A band-filling lower bound for the infinite-U Hubbard model on the tetragonal lattice of chains at n = 3/8

Spin-½ electrons move on an infinite three-dimensional lattice, and the operators c are projected so that no site is doubly occupied. The bond vectors, in the lattice basis, are of two types:
  α (chains): (1,0,0), with t = 1
  β (between chains): (0,1,0), (0,0,1), with t = 0.3
Each site has six bonds.

  H = −Σ_bonds t T_ij,

with T_ij = Σ_σ (c†_iσ c_jσ + h.c.) and n_i = n_i↑ + n_i↓. There are n = 3/8 electrons per site, and e is the ground-state energy per site. How well does Pauli's principle for the projected operators bound e?

Bounds are rounded outwards (lower ones down, upper ones up), and a tiny safety margin can shift even round values. Gaps and percentages come from the printed numbers.

All sites are equivalent, so a ground state averaged over lattice symmetries and spin rotations has ⟨n_iσ⟩ = 3/16. The projected operators obey {c_iσ, c†_jσ} = δ_ij (1 − n_i,−σ), so a level ε of the hopping matrix holds at most 13/16 of an electron of each spin. For any μ,
  e ≥ 0.375μ + 2 avg f(ε), with f = min(0, τ) and τ = (13/16)(ε − μ),
where avg is the mean over the levels.

The band is ε = −2 cos k₁ − 0.6 cos k₂ − 0.6 cos k₃. Let w sum the products of t over the walks of j steps from the origin to each site. By j:
    1: 1 on (−1,0,0), (1,0,0); 0.3 on (0,−1,0), (0,0,−1), (0,0,1), (0,1,0). Σw² = 2.36.
    2: 2.36 on (0,0,0); 1 on (−2,0,0), (2,0,0); 0.6 on (−1,−1,0), (−1,0,−1), (−1,0,1), (−1,1,0), (1,−1,0), (1,0,−1), (1,0,1), (1,1,0); 0.18 on (0,−1,−1), (0,−1,1), (0,1,−1), (0,1,1); 0.09 on (0,−2,0), (0,0,−2), (0,0,2), (0,2,0). Σw² = 10.6116.
    3: 4.08 on (−1,0,0), (1,0,0); 2.043 on 4 sites; 1 on (−3,0,0), (3,0,0); 0.9 on 8 sites; 0.54 on 8 sites; 0.27 on 8 sites; 0.081 on 8 sites; 0.027 on 4 sites. Σw² = 61.4396.
    4: 10.6116 on (0,0,0); 6.16 on (−2,0,0), (2,0,0); 4.572 on 8 sites; 2.3544 on 4 sites; 1.2096 on 4 sites; 1.2 on 8 sites; 1.08 on 8 sites; 1 on (−4,0,0), (4,0,0); 0.54 on 8 sites; 0.324 on 16 sites; 0.108 on 8 sites; 0.0486 on 4 sites; 0.0324 on 8 sites; 0.0081 on 4 sites. Σw² ≈ 410.72.
    5: 22.258 on (−1,0,0), (1,0,0); 14.103 on 4 sites; 8.6 on (−3,0,0), (3,0,0); 8.43 on 8 sites; 6.372 on 8 sites; 3.348 on 8 sites; 1.8 on 8 sites; 1.7415 on 8 sites; 1.5 on 8 sites; 1 on (−5,0,0), (5,0,0); 0.9 on 8 sites; 0.81 on 16 sites; 0.60075 on 4 sites; 0.27 on 8 sites; 0.243 on 8 sites; 0.162 on 16 sites; 0.0405 on 8 sites; 0.0243 on 8 sites; 0.01215 on 8 sites; 0.00243 on 4 sites. Σw² ≈ 3007.4.
The moment M_j = avg ε^j is (−1)^j w at the start, and M_2j = Σw². So M_2 = 2.36, M_4 = 10.6116, M_6 = 61.4396 and M_8 ≈ 410.72, and odd ones vanish. Numbers marked ≈ are rounded from exact fractions, which the later steps use.

A site's |t| add up to 3.2, so x = ε/3.2 lies in [−1, 1], and any polynomial p(x) ≤ f there gives a bound. It suffices that p ≤ 0 and p ≤ τ, which exact root isolation confirms. The mean of x^j is M_j/3.2^j, shown rounded where it is long.
  μ = −1: τ = 0.8125ε + 0.8125, p = −1.134x² + 0.591x − 0.078, and −0.375 + 2(−0.078 − 1.134 × 59/256) gives e ≥ −1.0538.
  μ = −1.5: τ = 0.8125ε + 1.21875, p = −0.778x⁴ + 0.931x³ − 0.233x² − 0.027x − 0.001, and −0.5625 + 2(−0.001 − 0.233 × 59/256 − 0.778 × 0.10120) gives e ≥ −0.8294.
  μ = −1.4: τ = 0.8125ε + 1.1375, p = 1.275x⁶ − 0.659x⁵ − 1.948x⁴ + 1.477x³ − 0.052x² − 0.086x − 0.008, and −0.525 + 2(−0.008 − 0.052 × 59/256 − 1.948 × 0.10120 + 1.275 × 0.057220) gives e ≥ −0.8134.
For the last, with each entry rounded from its exact value:
ε | τ | f | p
−3.2 | −1.463 | −1.463 | −1.465
−2.4 | −0.813 | −0.813 | −0.829
−1.6 | −0.163 | −0.163 | −0.244
−0.8 | 0.488 | 0 | −0.019
0 | 1.138 | 0 | −0.008
0.8 | 1.788 | 0 | −0.018
1.6 | 2.438 | 0 | −0.002
2.4 | 3.088 | 0 | −0.024
3.2 | 3.738 | 0 | −0.001

Upper bounds come from trial states. Uncorrelated sites, filled at random, have energy 0. A Fermi sea with one fixed spin direction on each site (a net spin of 0.19 per site) gives e ≤ −0.6194. Separate rods holding 2/3 of the bonds, in matrix-product states of bond dimension 50, give e ≤ −0.5831. A gap is the distance from a lower bound to −0.6194, relative to the energy 0.6194 gained over the uncorrelated sites.

Higher degrees use longer walks:
highest degree allowed | μ | lower bound | gap | seconds
2 | −1 | −1.0538 | 70% | 0.1
4 | −1.5 | −0.8294 | 34% | 0.1
6 | −1.4 | −0.8134 | 31% | 0.1
8 | −1.36 | −0.7980 | 29% | 0.1
12 | −1.41 | −0.7774 | 26% | 0.2
16 | −1.44 | −0.7711 | 24% | 0.3
24 | −1.41 | −0.7656 | 24% | 0.5

Without the projection, the degree-24 bound on the free band is −0.8121, a gap of 31%. The table's last row closes 24% of that.

Anderson's bound instead spreads one cell of H − μN over equivalent terms of an operator h on the sites 011 101 110 111 112 211, numbered from 1, and takes its lowest level over all particle numbers. Sites are named by position, so 100 is the site at (1,0,0). The best weights, at μ = −0.52, round to
  h = −(T_14 + T_46)/2 − 0.6(T_24 + T_34 + T_45)/3 + 0.11(n_1 + n_6)/2 − 0.1(n_2 + n_3 + n_5)/3 + 0.51 n_4.
With 0, 1, 2, … electrons the lowest levels are about 0.00, −0.55, −0.702, −0.702, −0.691, −0.58, 0.52. The proved minimum gives e ≥ −0.7021 − 0.52 × 0.375 = −0.8971.
Below, n varies, and new upper bounds are from mean-field states.
n | no projection | degree 24 | cluster | upper bound
1/8 | −0.3301 | −0.3273 | −0.4001 | −0.2928
1/4 | −0.5919 | −0.5760 | −0.7163 | −0.4930
3/8 | −0.8121 | −0.7656 | −0.8971 | −0.6194
1/2 | −0.9949 | −0.8857 | −0.9066 | −0.6651
3/4 | −1.2483 | −0.8007 | −0.6870 | −0.4930
7/8 | −1.3161 | −0.5163 | −0.4001 | −0.2928
The cluster beats the degree-24 bound at n = 3/4 and 7/8.

Result: −0.7656 ≤ e ≤ −0.6194, a gap of 24%. The lower bound comes from band filling at degree 24, by a separate certificate that is not shown.